Making a bootstrap see the offset charge of a loop of four Josephson junctions

Superconducting islands 1, 2 and 3 and the ground, 0, are joined by the junctions 1–2 (area 0.5), 1–3, 2–0 and 3–0. A junction of the default area, 1, has capacitance C and Josephson energy 0.5, in units of e²/2C. H = 4(n − g)ᵀc⁻¹(n − g) + V, where c is the capacitance matrix in units of C, nⱼ = −i ∂/∂φⱼ counts Cooper pairs, with no cut-off, the offset charges are g = (0.1, 0.5, 0), and
  V = −0.5 cos φ₂ − 0.5 cos φ₃ − 0.5 cos(φ₁ − φ₃) − 0.25 cos(φ₁ − φ₂).
Bound the ground energy E₀.

Bounds, including those on the charging energy, ε and the shift, are rounded outwards (lower ones down, upper ones up). Gaps and percentages come from the printed numbers.

Here c = [1.5, −0.5, −1; −0.5, 1.5, 0; −1, 0, 2], so the charging energy at g = 0 is 4.8n₁² + 3.2n₁n₂ + 4.8n₁n₃ + 3.2n₂² + 1.6n₂n₃ + 3.2n₃². With the offsets it is 4.8n₁² + 3.2n₁n₂ + 4.8n₁n₃ + 3.2n₂² + 1.6n₂n₃ + 3.2n₃² − 2.56n₁ − 3.52n₂ − 1.28n₃ + 1.008. With uⱼ = exp(iφⱼ), n − g has the same commutators as n, so squares alone can't prove more than the ground energy at g = 0. But charges are integers, which makes each of these products P nonnegative:
  n₁(n₁ − 1), n₂(n₂ − 1), n₃(n₃ − 1), (n₁ + n₂)(n₁ + n₂ − 1), (n₁ + n₃)(n₁ + n₃ − 1), (n₂ + n₃)(n₂ + n₃ − 1), (n₁ − n₃)(n₁ − n₃ − 1), (n₁ − n₂)(n₁ − n₂ + 1), (n₂ − n₃)(n₂ − n₃ − 1), (n₁ + n₂ + n₃)(n₁ + n₂ + n₃ − 1)

Subtracting
  2.1n₂(n₂ − 1) + 0.2(n₁ + n₂)(n₁ + n₂ − 1) + 0.2(n₁ + n₂ + n₃)(n₁ + n₂ + n₃ − 1)
leaves the charging energy 4.4n₁² + 2.4n₁n₂ + 4.4n₁n₃ + 0.7n₂² + 1.2n₂n₃ + 3n₃² − 2.16n₁ − 1.02n₂ − 1.08n₃ + 1.008, which is at least 0.6183 for all real n. Its offset can only raise the energy, so E₀ ≥ 0.6183 + min ε, where ε is the local energy of any exp F under 4.4n₁² + 2.4n₁n₂ + 4.4n₁n₃ + 0.7n₂² + 1.2n₂n₃ + 3n₃² + V. Take
  F = 0.35 cos φ₂ + 0.16 cos φ₃ + 0.16 cos(φ₁ − φ₃) + 0.07 cos(φ₁ − φ₂)
  ∂₁F = −0.16 sin(φ₁ − φ₃) − 0.07 sin(φ₁ − φ₂)
  ∂₂F = −0.35 sin φ₂ + 0.07 sin(φ₁ − φ₂)
  ∂₃F = −0.16 sin φ₃ + 0.16 sin(φ₁ − φ₃)
  ε = −0.12629 − 0.00823 cos φ₁ − 0.255 cos φ₂ − 0.02 cos φ₃ − 0.02 cos(φ₁ − φ₃) − 0.061 cos(φ₁ − φ₂) + 0.042875 cos 2φ₂ + 0.0336 cos(φ₂ + φ₃) − 0.05152 cos(φ₂ − φ₃) + 0.0384 cos 2φ₃ + 0.0336 cos(φ₁ + φ₂ − φ₃) + 0.02048 cos(φ₁ − 2φ₃) + 0.01792 cos(φ₁ − φ₂ + φ₃) − 0.05152 cos(φ₁ − φ₂ − φ₃) − 0.01225 cos(φ₁ − 2φ₂) + 0.0384 cos(2φ₁ − 2φ₃) + 0.01792 cos(2φ₁ − φ₂ − φ₃) + 0.006615 cos(2φ₁ − 2φ₂)
A sum of squares proves ε ≥ −0.53, so E₀ ≥ 0.0883. With more harmonics,
  F = 0.47 cos φ₂ + 0.13 cos φ₃ + 0.13 cos(φ₁ − φ₃) + 0.09 cos(φ₁ − φ₂) + 0.04 cos(φ₂ − φ₃) + 0.04 cos(φ₁ − φ₂ − φ₃)
  ε = −0.14295 + 0.00763 cos φ₁ − 0.19596 cos φ₂ − 0.11584 cos φ₃ − 0.11584 cos(φ₁ − φ₃) − 0.02156 cos(φ₁ − φ₂) + 0.077315 cos 2φ₂ + 0.03666 cos(φ₂ + φ₃) + 0.04462 cos(φ₂ − φ₃) + 0.02535 cos 2φ₃ + 0.03666 cos(φ₁ + φ₂ − φ₃) + 0.0156 cos(φ₁ − 2φ₃) + 0.01872 cos(φ₁ − φ₂ + φ₃) + 0.04462 cos(φ₁ − φ₂ − φ₃) − 0.02323 cos(φ₁ − 2φ₂) + 0.00188 cos(2φ₂ − φ₃) + 0.01248 cos(φ₂ − 2φ₃) + 0.02535 cos(2φ₁ − 2φ₃) + 0.01872 cos(2φ₁ − φ₂ − φ₃) + 0.010935 cos(2φ₁ − 2φ₂) + 0.00728 cos(φ₁ + φ₂ − 2φ₃) + 0.00728 cos(φ₁ − φ₂ − 2φ₃) + 0.00396 cos(φ₁ − 2φ₂ + φ₃) + 0.00188 cos(φ₁ − 2φ₂ − φ₃) + 0.002 cos(2φ₂ − 2φ₃) + 0.01248 cos(2φ₁ − φ₂ − 2φ₃) + 0.00396 cos(2φ₁ − 2φ₂ − φ₃) + 0.002 cos(2φ₁ − 2φ₂ − 2φ₃)
Now ε ≥ −0.42, so E₀ ≥ 0.1983. On the charge states (−1, 1, 1), (0, 0, 0), (0, 0, 1), (0, 1, −1), (0, 1, 0), (1, 0, −1),
  H = [3.568, 0, −0.125, 0, −0.25, 0; 0, 1.008, −0.25, 0, −0.25, −0.25; −0.125, −0.25, 2.928, 0, 0, 0; 0, 0, 0, 3.568, −0.25, −0.125; −0.25, −0.25, 0, −0.25, 0.688, 0; 0, −0.25, 0, −0.125, 0, 2.928],
and the vector (0.08, 0.56, 0.06, 0.08, 1, 0.06) gives E₀ ≤ 0.507.

Level L imposes ⟨O†O⟩ ≥ 0 on products of up to L of V's exponentials, or up to L − 1 and one charge, and ⟨O†PO⟩ ≥ 0 on products of up to L − 1. The duals are checked exactly. The gap is the distance to the best upper bound, relative to the shift E₀(g) − E₀(0) ≈ 0.571.

L | free moments | lower bound without P | with P | gap | seconds
1 | 38 | −0.27 | 0.20 | 0.43 | 0.06
2 | 340 | −0.1253 | 0.4439 | 0.0054 | 9

A trial state with all |nⱼ| ≤ 9 gives E₀ ≤ 0.4470. At g = 0, the last bound without P and a similar trial state put E₀(0) in [−0.1253, −0.1242], so the shift lies in [0.5681, 0.5723]. At level 2 the heaviest term with P is about 1.4 O†PO, with P = n₂(n₂ − 1) and O ≈ 1 + 0.1u₃ + 0.1u₁u₃⁻¹, rounded to tenths and without any smaller terms.

kept at level 2 (selected cases) | lower bound | part of the full gain
no P | −0.1253 | 0%
only ⟨P⟩ ≥ 0 | 0.3687 | 86.8%
only single islands' P | 0.4071 | 93.5%
only P = n₁(n₁ − 1) | −0.1000 | 4.4%
only P = n₂(n₂ − 1) | 0.3884 | 90.2%
only P = n₃(n₃ − 1) | −0.1253 | 0%
only P = (n₁ + n₂)(n₁ + n₂ − 1) | 0.1642 | 50.9%
only P = (n₁ + n₃)(n₁ + n₃ − 1) | −0.1000 | 4.4%
only P = (n₂ + n₃)(n₂ + n₃ − 1) | 0.0690 | 34.1%
only P = (n₁ + n₂ + n₃)(n₁ + n₂ + n₃ − 1) | 0.1642 | 50.9%
everything | 0.4439 | 100%

The last optimum without P has ⟨n⟩ = g, and its least ⟨P⟩ is ⟨n₂(n₂ − 1)⟩ = −0.24, which no integer charge allows.

As the first offset varies:

g₁ | E₀, from level 2 and a trial state
0 | [0.4426, 0.4452]
0.2 | [0.4760, 0.4800]
0.3 | [0.5713, 0.5765]
0.4 | [0.7354, 0.7425]